Gap at charge neutrality of a Dirac cone in a square superlattice with plane group p4mm

In the infinite plane, H = σ·p + U + mσz with p = −i∇ and

U = −0.4 C₁ − C₂
m = 0.2
C₁ = cos 2x + cos 2y
C₂ = cos 2x cos y + cos x cos 2y

The coordinates are the phases of the reciprocal basis vectors b₁ and b₂, the second anticlockwise of the first, and energies are in units of ħ|b₁| times the cone's velocity. Reciprocal vectors G = (h, j) have integer entries, and |G|² = h² + j². Number the bands in order as …, −1, 1, …, continuing from the bare cones. Bound Δ = min E₁(k) − max E₋₁(k).

Bounds, including those on ‖W‖ and |k| below, are rounded outwards (lower ones down, upper ones up). Percentages and bounds on Δ come from the printed numbers.

Subdivision and term-by-term estimates bound the two entries of W = U + mσz: −2.6 ≤ 0.2 − 0.4 C₁ − C₂ ≤ 1.41 and −3 ≤ −0.2 − 0.4 C₁ − C₂ ≤ 1.01. So ‖W‖ ≤ 3.

H has no lowest level, so a truncated matrix A gives no bound by itself. In the window |E| < 0.68, and for |k| ≤ 0.708, an omitted wave keeps a margin d = |G| − 0.708 − 3 − 0.68. If every d is positive, the omitted block of H − E has an inverse between ±1/d, even while W is being switched on. So by the Schur complement, with N states kept, bands −1 and 1 lie between levels N/2 and N/2 + 1 of A − R and the same levels of A + R, where R = Σ W|p⟩⟨p|W/d over the omitted states. A bound counts only if it falls inside the window. Where a coarse search puts the edges:

states | least d | E₋₁ at Γ, in A | certified | E₁ at Γ, in A | certified
18 | (√4 − 0.708) − 3.68 ≈ −2.39 | −0.2000 | no bound | 0.2000 | no bound
42 | (√8 − 0.708) − 3.68 ≈ −1.56 | −0.1793 | no bound | 0.1138 | no bound
90 | (√16 − 0.708) − 3.68 ≈ −0.39 | −0.1809 | no bound | 0.0982 | no bound
162 | (√26 − 0.708) − 3.68 ≈ 0.71 | −0.1842 | [−0.191, −0.179] | 0.0783 | [0.059, 0.089]
274 | (√45 − 0.708) − 3.68 ≈ 2.32 | −0.18478 | [−0.18491, −0.18467] | 0.07572 | [0.07529, 0.07609]

In A, E₋₁ is too low with 18 states and too high with 42, 90 or 162 states, and E₁ is too high with 18, 42, 90 or 162 states. The lattice's symmetries, with the spin turned to match and time reversed for each reflection, leave 1/8 of the zone, a triangle with corners Γ = (0, 0), X = (1/2, 0) and M = (1/2, 1/2).

k | bare cones | E₋₁ | E₁
Γ | 0, 0 | [−0.185, −0.184] | [0.075, 0.077]
X | −0.50, 0.50 | [−0.479, −0.478] | [0.317, 0.321]
M | −0.71, 0.71 | [−0.588, −0.587] | [0.393, 0.398]

A is affine in k. On a triangle, the top Ritz value of A + R in the centre's states up to band −1 is convex, and so greatest at a corner. Six triangles give E₋₁ ≤ −0.174:

corners | top Ritz value there
Γ, (1/8, 0), (1/16, 1/16) | −0.174, −0.211, −0.199
(1/16, 1/16), (1/8, 0), (1/8, 1/8) | −0.200, −0.210, −0.242
(1/8, 0), (1/4, 0), (1/8, 1/8) | −0.215, −0.288, −0.233
(1/8, 1/8), (1/4, 0), (1/4, 1/4) | −0.242, −0.271, −0.357
(1/4, 0), X, (1/4, 1/4) | −0.288, −0.464, −0.329
(1/4, 1/4), X, M | −0.357, −0.420, −0.551

For E₁, add to A − R a large multiple of the projector on the centre's states up to band −1. By its rank, the least eigenvalue is still at most the level that bounds E₁. That is concave, and so least at a corner. Six triangles give E₁ ≥ 0.065:

corners | least eigenvalue there
Γ, (1/8, 0), (1/16, 1/16) | 0.065, 0.101, 0.089
(1/16, 1/16), (1/8, 0), (1/8, 1/8) | 0.090, 0.100, 0.131
(1/8, 0), (1/4, 0), (1/8, 1/8) | 0.105, 0.175, 0.122
(1/8, 1/8), (1/4, 0), (1/4, 1/4) | 0.131, 0.159, 0.240
(1/4, 0), X, (1/4, 1/4) | 0.175, 0.306, 0.213
(1/4, 1/4), X, M | 0.240, 0.270, 0.368

Conversely, E₋₁ ≥ −0.18491 at Γ and E₁ ≤ 0.07609 there too, so Δ ≤ 0.26100. The slack is the distance to that, as a share of its size. Now bisect the worst cell repeatedly, each half keeping its parent's bound if that is better.

triangles | max E₋₁ ≤ | min E₁ ≥ | Δ ≥ | slack | time
6 + 6 | −0.174 | 0.065 | 0.239 | 8.4% | 2.0 s
24 + 24 | −0.1846 | 0.0752 | 0.2598 | 0.46% | 8.0 s

So 0.2598 ≤ Δ ≤ 0.26100. Discarding the cells whose bounds rule them out puts the maximum within 0.016 of Γ and the minimum within 0.032 of Γ, up to symmetry.